Bounds on ground-state correlations in the t–J–V model on the zigzag ladder at n = 2/5

Spin-½ electrons move on an infinite one-dimensional lattice, and the operators c are projected so that no site is doubly occupied. The bonds are of two types:
  α (first neighbours): j–(j+1)
  β (second neighbours): j–(j+2)
Each site has four bonds.

  H = Σ_bonds [−t T_ij + V n_i n_j + J(S_i·S_j − (1/4) n_i n_j)],

with T_ij = Σ_σ (c†_iσ c_jσ + h.c.), n_i = n_i↑ + n_i↓ and S_i the spin at i. Here t = −1, V = 2 and J = 1. There are n = 2/5 electrons per site, and e is the ground-state energy per site. What can be proved about ⟨n_0 n_2⟩ and ⟨T_01⟩ and about other local means, in any ground state averaged over the translations and point symmetries of H?

Bounds and proved ranges are rounded outwards (lower ends down, upper ends up), and a tiny safety margin can shift even round values. Percentages and ratios come from the printed numbers.

Averaging also over spin rotations changes none of the means bounded here. The state's expectation values (moments) have the given density, and obey four more kinds of constraint. Minimizing and maximizing a mean over all symmetric moments that do so is a semidefinite program, whose dual certifies the range.

Positivity: ⟨O†O⟩ ≥ 0 for every O on one bond, and for all linear combinations of the following. Operators are taken from windows: those of radius 0 to 4, counted in bonds, around the sites 0 1 hold 2, 6, 10, 14 and 18 sites. The largest supplies c_i. That of radius 1 supplies S_i; n_i; c†_i c_j; c_i c_j; ñ_i c_j; S_i c_j; S_i S_j; S_i c_l; ñ_i c_l. Here a pair i, j is a bond; l is two bonds from i; ñ_i = n_i − 2/3. Adjoints and all spin components are included. Positivity is also imposed for all O on the sites 0 1 2 3 4. These involve 540 moments and give e ≥ −0.4819.

Energy: a ground state lies below every trial state. Uncorrelated sites, filled at random, have energy 0.56. A Fermi sea with one fixed spin direction on each site in a quadrupled cell (a net spin of 0.17 per site, densities that differ by up to 0.39 on equivalent sites) gives e ≤ −0.2401. Matrix-product states of bond dimension 16, 40 and 100 give e ≤ −0.3718, −0.3816 and −0.3833. So the moments' energy is held below −0.3833.

Stationarity: ⟨[H, O]⟩ = 0 for every number-conserving O. A search among O of low degree gave eight independent equations with no new moments, raising the bound to −0.4815.

Stability: the state is a ground state of H − μN for some chemical potential μ, so ⟨O†[H − μN, O]⟩ ≥ 0. This is imposed for linear combinations of one-site operators from the window of radius 1. Since μ is unknown, they have to conserve N. For Hermitian O it is the sum rule ⟨[O, [H, O]]⟩ ≥ 0:
  O = n_0 gives −2⟨T_01⟩ − 2⟨T_02⟩ ≥ 0;
  O = Sᶻ_0 gives −0.5⟨T_01⟩ − (4/3)⟨S_0·S_1⟩ − 0.5⟨T_02⟩ − (4/3)⟨S_0·S_2⟩ ≥ 0.

The table has the proved ranges as constraints are added, and then as some are weakened again.
constraints | ⟨n_0 n_2⟩ | ⟨T_01⟩ | seconds
single bonds and energy | 0.000 to 0.401 | −0.801 to 0.417 | <0.1
positivity and energy | 0.000 to 0.126 | −0.320 to 0.033 | 2
+ stationarity | 0.001 to 0.120 | −0.320 to 0.025 | 3
+ stability | 0.001 to 0.120 | −0.320 to 0.025 | 3
all four, with the mean-field ceiling −0.2401 | 0.000 to 0.189 | −0.469 to 0.098 | 3
no energy ceiling | 0.000 to 0.401 | −0.595 to 0.100 | 2
no energy ceiling and no stability | 0.000 to 0.401 | −0.612 to 0.615 | 3
For ⟨n_0 n_2⟩, stationarity narrows the range by 5.6%. With no ceiling it is 3.4 times as wide. For ⟨T_01⟩, stationarity narrows the range by 2.3%. With no ceiling it is 2.0 times as wide, and there stability cuts 43% of the range.

With all constraints, the proved ranges are these, beside uncertified values.
mean | bonds apart | proved range | best trial state | mean field
⟨T_01⟩ | 1 | −0.320 to 0.025 | −0.113 | −0.120
⟨T_02⟩ | 1 | −0.659 to −0.265 | −0.511 | −0.530
⟨T_04⟩ | 2 | −0.190 to 0.488 | 0.146 | 0.151
⟨T_03⟩ | 2 | −0.101 to 0.478 | 0.160 | 0.129
⟨T_05⟩ | 3 | −0.472 to 0.331 | −0.086 | 0.022
⟨S_0·S_2⟩ | 1 | −0.083 to 0.020 | −0.011 | 0.017
⟨S_0·S_1⟩ | 1 | −0.130 to 0.033 | −0.079 | 0.015
⟨S_0·S_3⟩ | 2 | −0.180 to 0.058 | −0.052 | 0.016
⟨S_0·S_4⟩ | 2 | −0.172 to 0.069 | 0.010 | 0.043
⟨S_0·S_5⟩ | 3 | −0.237 to 0.227 | −0.016 | 0.017
⟨n_0 n_2⟩ | 1 | 0.001 to 0.120 | 0.053 | 0.068
⟨n_0 n_1⟩ | 1 | 0.073 to 0.179 | 0.135 | 0.147
⟨n_0 n_3⟩ | 2 | 0.078 to 0.286 | 0.175 | 0.153
⟨n_0 n_4⟩ | 2 | 0.039 to 0.292 | 0.171 | 0.173
⟨n_0 n_5⟩ | 3 | 0.000 to 0.333 | 0.153 | 0.159

The sign of the spin correlation is left open for ⟨S_0·S_2⟩, ⟨S_0·S_1⟩, ⟨S_0·S_3⟩, ⟨S_0·S_4⟩ and ⟨S_0·S_5⟩. The ranges exclude none of the mean-field values. The energy itself is known to 10% of the 0.9433 gained over the uncorrelated sites: −0.4815 ≤ e ≤ −0.3833.